Sturm sequences for a spin-1 condensate of 15 atoms

Three boson modes hold 15 atoms with n₊ = n₋, and H = Un₀n₊ + δn₊ + g(a₊†a₋†a₀² + h.c.). Enclose the two lowest levels E₀ and E₁ for
  (a) U = 1, δ = 2, g = 3
  (b) U = −1, δ = −3, g = 1
  (c) U = 1, δ = 8, g = 2
  (d) U = 2, δ = −3, g = 3

Bounds are rounded outwards (lower ones down, upper ones up), and square roots are rounded up. Percentages come from the rounded numbers as printed, and are rounded up.

(a) In the states with n₊ = k, for k = 0 to 7, H is tridiagonal, and the squared element from k to k + 1 is cₖ = g²(k + 1)²(15 − 2k)(14 − 2k). The diagonal is d = (0, 15, 26, 33, 36, 35, 30, 21), and c = (1890, 5616, 8910, 10368, 9450, 6480, 2646). With √c ≤ (43.5, 75, 94.4, 101.9, 97.3, 80.5, 51.5), Gershgorin gives E₀ ≥ −163.3. Gaussian elimination writes H − E as a sum of squares, weighted by the pivots q₀ = d₀ − E and qₖ₊₁ = dₖ₊₁ − E − cₖ/qₖ. By Sylvester's law of inertia, as many are negative as there are levels below E. They are exact fractions, shown rounded:
E | pivots (rounded) | levels below E
−139 | 139.00, 140.40, 125.00, 100.72, 72.06, 42.86, 17.82, 11.50 | 0
−138 | 138.00, 139.30, 123.69, 98.96, 69.23, 36.50, −9.51, 437.13 | 1
−85 | 85.00, 77.76, 38.78, −111.74, 213.78, 75.80, 29.51, 16.33 | 1
−84 | 84.00, 76.50, 36.59, −126.52, 201.95, 72.21, 24.26, −4.09 | 2
So −139 < E₀ < −138 and −85 < E₁ < −84. E₁ − E₀ is 54 to within 1.9%.

(b) The diagonal is d = (0, −16, −28, −36, −40, −40, −36, −28), and c = (210, 624, 990, 1152, 1050, 720, 294). With √c ≤ (14.5, 25, 31.5, 34, 32.5, 26.9, 17.2), Gershgorin gives E₀ ≥ −106.5.
E | pivots (rounded) | levels below E
−94.1 | 94.10, 75.87, 57.88, 40.99, 26.00, 13.71, 5.60, 13.56 | 0
−94 | 94.00, 75.77, 57.76, 40.86, 25.81, 13.31, 3.92, −9.01 | 1
−69.1 | 69.10, 50.06, 28.64, −1.47, 811.26, 27.81, 7.21, 0.30 | 1
−69 | 69.00, 49.96, 28.51, −1.73, 696.55, 27.49, 6.81, −2.16 | 2
So −94.1 < E₀ < −94 and −69.1 < E₁ < −69. E₁ − E₀ is 25 to within 0.4%.

(c) The diagonal is d = (0, 21, 38, 51, 60, 65, 66, 63), and c = (840, 2496, 3960, 4608, 4200, 2880, 1176). With √c ≤ (29, 50, 63, 67.9, 64.9, 53.7, 34.3), Gershgorin gives E₀ ≥ −79.9.
E | pivots (rounded) | levels below E
−64 | 64.00, 71.88, 67.27, 56.14, 41.91, 28.79, 29.97, 87.76 | 0
−63 | 63.00, 70.67, 65.68, 53.71, 37.20, 15.10, −61.73, 145.05 | 1
−31 | 31.00, 24.90, −31.23, 208.81, 68.93, 35.07, 14.88, 14.97 | 1
−30 | 30.00, 23.00, −40.52, 178.73, 64.22, 29.60, −1.31, 993.08 | 2
So −64 < E₀ < −63 and −31 < E₁ < −30. E₁ − E₀ is 33 to within 3.1%.

(d) The diagonal is d = (0, 23, 38, 45, 44, 35, 18, −7), and c = (1890, 5616, 8910, 10368, 9450, 6480, 2646). With √c ≤ (43.5, 75, 94.4, 101.9, 97.3, 80.5, 51.5), Gershgorin gives E₀ ≥ −155.2.
E | pivots (rounded) | levels below E
−133 | 133.00, 141.79, 131.39, 110.19, 82.91, 54.02, 31.03, 40.74 | 0
−132 | 132.00, 140.68, 130.08, 108.50, 80.45, 49.53, 19.17, −13.04 | 1
−84 | 84.00, 84.50, 55.54, −31.43, 457.88, 98.36, 36.12, 3.75 | 1
−83 | 83.00, 83.23, 53.52, −38.47, 396.52, 94.17, 32.19, −6.21 | 2
So −133 < E₀ < −132 and −84 < E₁ < −83. E₁ − E₀ is 49 to within 2.1%.